Ground state of 19 particles with the Yukawa repulsion exp(−4r)/r in a hard-walled ball

19 identical classical particles are confined to the ball ρ ≤ 1 in 3 dimensions. Each of the 171 pairs adds v = exp(−4r)/r, with r the straight-line distance. Enclose the lowest energy E₀ over all configurations.

Bounds are rounded outwards (lower ones down, upper ones up). Gaps come from the printed bounds, and shares of the gap are rounded so that they add up.

The tangent in r² at r = 1.45 gives v ≥ 0.009187 − 0.0033766r² (rounded outwards). All points lie in a ball of squared radius 1, so Σ_pairs r² ≤ 361, and E₀ ≥ 0.35.

The best of 600 numerical descents (point group D4d), with its particles grouped by ρ, and with distances and energies from the unrounded positions:
particles | ρ | nearest r | Σv within
1 | 0 | 1 | 0
18 | 1 | 0.81 to 0.84 | 1.8624
Pairs between rows add 0.3297. The total, verified and rounded up, gives E₀ ≤ 2.193.

Let K(x, x′) = Σ_m K_m(ρ, ρ′) P_m(cos γ), with Legendre polynomials of the angle γ at the centre. If each K_m is a positive semidefinite form in a few functions of ρ, then Σ_ij K, with i = j included, is a sum of squares. Subtracting it and sharing the one-body terms among the pairs gives E₀ ≥ 171 min [v − 2K(x, x′) + W(x) + W(x′)] with W = −K(x, x)/18. With functions adapted to the trial configuration above, a semidefinite program picks K at sampled positions, and the minimum is then bounded rigorously on small cells that cover all positions. Its dual, the relaxed optimum, is a pair distribution that no configuration need have. The table gives its (uncertified) particle count and mean ρ in zones cut midway between the rows above, omitting zones with under 0.01 and merging neighbours whose means nearly coincide. Gaps are relative to 19a|v′(a)| = 3.91, with a = 0.809 the median nearest distance.
functions for m = 0, 1, … | relaxed optimum | lower bound | gap | seconds
3 1 1 | 19 at 1 | 0.80 | 36% | 5.6
4 2 2 1 1 | 19 at 1 | 1.846 | 8.9% | 6.5
4 3 2 2 1 1 1 | 1 at ≈0, 18 at 1 | 2.140 | 1.4% | 7.3
5 3 3 2 2 2 1 1 1 0 1 | 1 at ≈0, 18 at 1 | 2.144 | 1.3% | 5.7
5 4 3 3 3 2 2 1 1 1 1 1 1 | 1 at ≈0, 18 at 1 | 2.151 | 1.1% | 5.8

A harmonic costs nothing on a thin shell where its own sum vanishes. On the trial's largest row, the unrounded angles give Σ_ij P_m(cos γ) = 0, 0.01, 0, 0.22, 0.11, 1.04, 62.1, 40.49, 10.86, 10.31, 0.92, 10.83 for m = 1 to 12. Of the best kernel's gap of 0.042 (with shares from unrounded values), 29% is the trial's Σ_ij K, led by m = 4 (9%), m = 9 (7%), m = 10 (6%) and m = 6 (4%). Passing from sampled positions to whole cells loses 3%, and the rest is pairs above the minimum.

The number n of particles with ρ < 0.5 is 1 in the trial and 1 in the best kernel's relaxed optimum. Once n is fixed, pairs with two, one or no particles there can have separate minima. For n = 1 a new kernel gives 18 × 0.012971 + 153 × 0.012534 ≥ 2.151. One more kernel is made for n = 0 and one for n = 2 to 19 together (19 s in all), and each n takes the best bound from any kernel, the earlier ones included:
n | E, at least
0 | 2.178
1 | 2.151
2 | 2.394
3 | 2.659
4 to 19 | 2.930
Bounds above 2.193 rule out all but n = 0 and 1 for a ground state. In all, 2.151 ≤ E₀ ≤ 2.193, a gap of 1.1% against the tangent's 47%.